Replacing the long-range repulsion in a C₁₂H₁₂ non-Kekulé diradical with one hexagon by a short-range lower bound

The molecule is C₁₂H₁₂, with the SMILES [CH2]C(C=C)=Cc1cccc([CH2])c1. Its 12 carbons, numbered in that order, have one π orbital each, and the 12 bonds are 1–2–3–4, 5–6–…–11, 2–5, 6–12 and 10–12. The Hamiltonian is H = −t Σ hᵢⱼ + U Σ nᵢ↑nᵢ↓ + Σ Vᵢⱼ(nᵢ − 1)(nⱼ − 1), where hᵢⱼ = Σσ (c†ᵢσ cⱼσ + h.c.) hops along a bond. Here t = 2.4 eV and U = 11.26 eV. The geometry is idealized as flat, with bonds of 1.4 Å, regular rings, radial bonds from the rings and 120° angles in the chains; 5–2–3–4, 3–2–5–6 and 2–5–6–12 are trans. The last sum has each pair of atoms once. At r Å apart, Vᵢⱼ is Ohno's form U/√(1 + (Ur/14.4)²) rounded to 0.01 eV, which at the shortest distances gives 7.59 eV at 1.40 Å, 5.25 eV at 2.425 Å and 4.68 eV at 2.80 Å.

E₀ is the lowest energy of this finite Pariser–Parr–Pople model with 12 π electrons. How much of the repulsion can a short-range model keep, while staying below it as an operator?

Bounds are rounded outwards (lower ones down, upper ones up), and the uniform repulsion W is rounded down. Errors come from the printed numbers.

Up to one-body terms the repulsion is ½Σᵢⱼ Vᵢⱼnᵢnⱼ, with Vᵢᵢ = U. Some of its rows are:
atom 1: 11.26, 7.59, 5.25, 4.68, 5.25, 4.68, 5.25, 3.67, 2.87, 2.77, 2.20, 3.28
atom 2: 7.59, 11.26, 7.59, 5.25, 7.59, 5.25, 4.68, 3.28, 2.77, 2.87, 2.31, 3.67
atom 3: 5.25, 7.59, 11.26, 7.59, 5.25, 3.67, 3.28, 2.51, 2.20, 2.31, 1.95, 2.87
atom 4: 4.68, 5.25, 7.59, 11.26, 3.67, 2.87, 2.77, 2.20, 1.92, 1.95, 1.67, 2.31
atom 5: 5.25, 7.59, 5.25, 3.67, 11.26, 7.59, 5.25, 3.67, 3.28, 3.67, 2.87, 5.25
atom 6: 4.68, 5.25, 3.67, 2.87, 7.59, 11.26, 7.59, 5.25, 4.68, 5.25, 3.67, 7.59

Put xᵢ = nᵢ − 1, so that Σxᵢ = 0; all eigenvalues below are on such neutral vectors. If V − W is positive semidefinite on them, dropping ½x·(V − W)x can only lower the energy. This is Onsager's argument, and it leaves the repulsion W and a one-body potential. The simpler model's ground state, tried in the full H, also gives an upper bound. A uniform on-site W can be as large as V's least eigenvalue, 1.765 eV, whose charge pattern is (0.01, −0.16, 0.05, −0.03, 0.23, −0.51, 0.38, −0.33, 0.32, −0.40, 0.08, 0.36). With W = 1.76 eV, the dropped term's mean in H's numerical ground state is spread over V's eigenvectors as follows.

eigenvalue v | ⟨x²⟩ along it | ½(v − 1.76)⟨x²⟩
1.765 | 0.7737 | 0.002
2.035 | 0.6413 | 0.088
2.483 | 0.5529 | 0.200
2.914 | 0.5444 | 0.314
3.672 | 0.5128 | 0.490
4.895 | 0.2897 | 0.454
5.563 | 0.3412 | 0.649
7.058 | 0.1628 | 0.431
10.146 | 0.1704 | 0.714
12.015 | 0.1212 | 0.621
22.129 | 0.0395 | 0.402

A small semidefinite program then chooses, for each of three ranges, a W that is positive semidefinite on neutral vectors and makes that mean nearly least, and V − W ⪰ 0 is checked exactly after rounding. The longest-ranged W is not shown. The table has each entry where some W isn't 0.

atom or pair | V | W on-site | W up to one bond
1 | 11.26 | 3.39 | 4.70
2 | 11.26 | 0.59 | 3.48
3 | 11.26 | 1.65 | 5.31
4 | 11.26 | 4.56 | 6.38
5 | 11.26 | 3.44 | 3.83
6 | 11.26 | 0.61 | 3.82
7 | 11.26 | 2.25 | 3.62
8 | 11.26 | 1.42 | 4.99
9 | 11.26 | 2.80 | 4.65
10 | 11.26 | 0.56 | 4.02
11 | 11.26 | 5.93 | 5.74
12 | 11.26 | 3.22 | 4.16
1–2 | 7.59 | 0 | 1.04
2–3 | 7.59 | 0 | 1.24
2–5 | 7.59 | 0 | 0.92
3–4 | 7.59 | 0 | 2.57
5–6 | 7.59 | 0 | 1.25
6–7 | 7.59 | 0 | 1.10
6–12 | 7.59 | 0 | 1.18
7–8 | 7.59 | 0 | 1.28
8–9 | 7.59 | 0 | 1.76
9–10 | 7.59 | 0 | 1.20
10–11 | 7.59 | 0 | 1.61
10–12 | 7.59 | 0 | 1.33

Each interacting model's energy is certified by Barta's inequality in Lieb's cone of spin-reflection-positive states, in about 7.8 s. The best determinant found, with Sᶻ = 1, gives −23.661 eV, which is 1.360 eV above the last row's upper bound. Errors are measured from that bound, as shares of this correlation energy.

W | largest eigenvalue of V − W | dropped term's mean in H's state | Σ⟨nᵢ↑nᵢ↓⟩ in the simpler model | E₀ ≥ | E₀ ≤ | lower bound's error
none (Hartree) | 22.13 | 8.019 | degenerate | −34.825 | – | 721%
uniform on-site | 20.37 | 4.365 | 2.48 | −30.170 | −24.019 | 379%
on-site | 19.74 | 3.353 | 2.32 | −28.917 | −24.332 | 286%
up to one bond | 14.71 | 1.616 | 2.22 | −26.786 | −24.845 | 130%
up to two bonds | 10.89 | 0.686 | 2.14 | −25.755 | −24.965 | 54%
all of V | 0.00 | 0.000 | 2.08 | −25.022 | −25.021 | –

Cutting V off in the fluctuations x, while keeping the one-body potential, isn't safe. Taking U alone or U and the bonds' Vᵢⱼ as W leaves least eigenvalues of −9.50 and −12.03 eV in V − W, and gives energies of about −14.383 and −30.493 eV, the first of which is above E₀.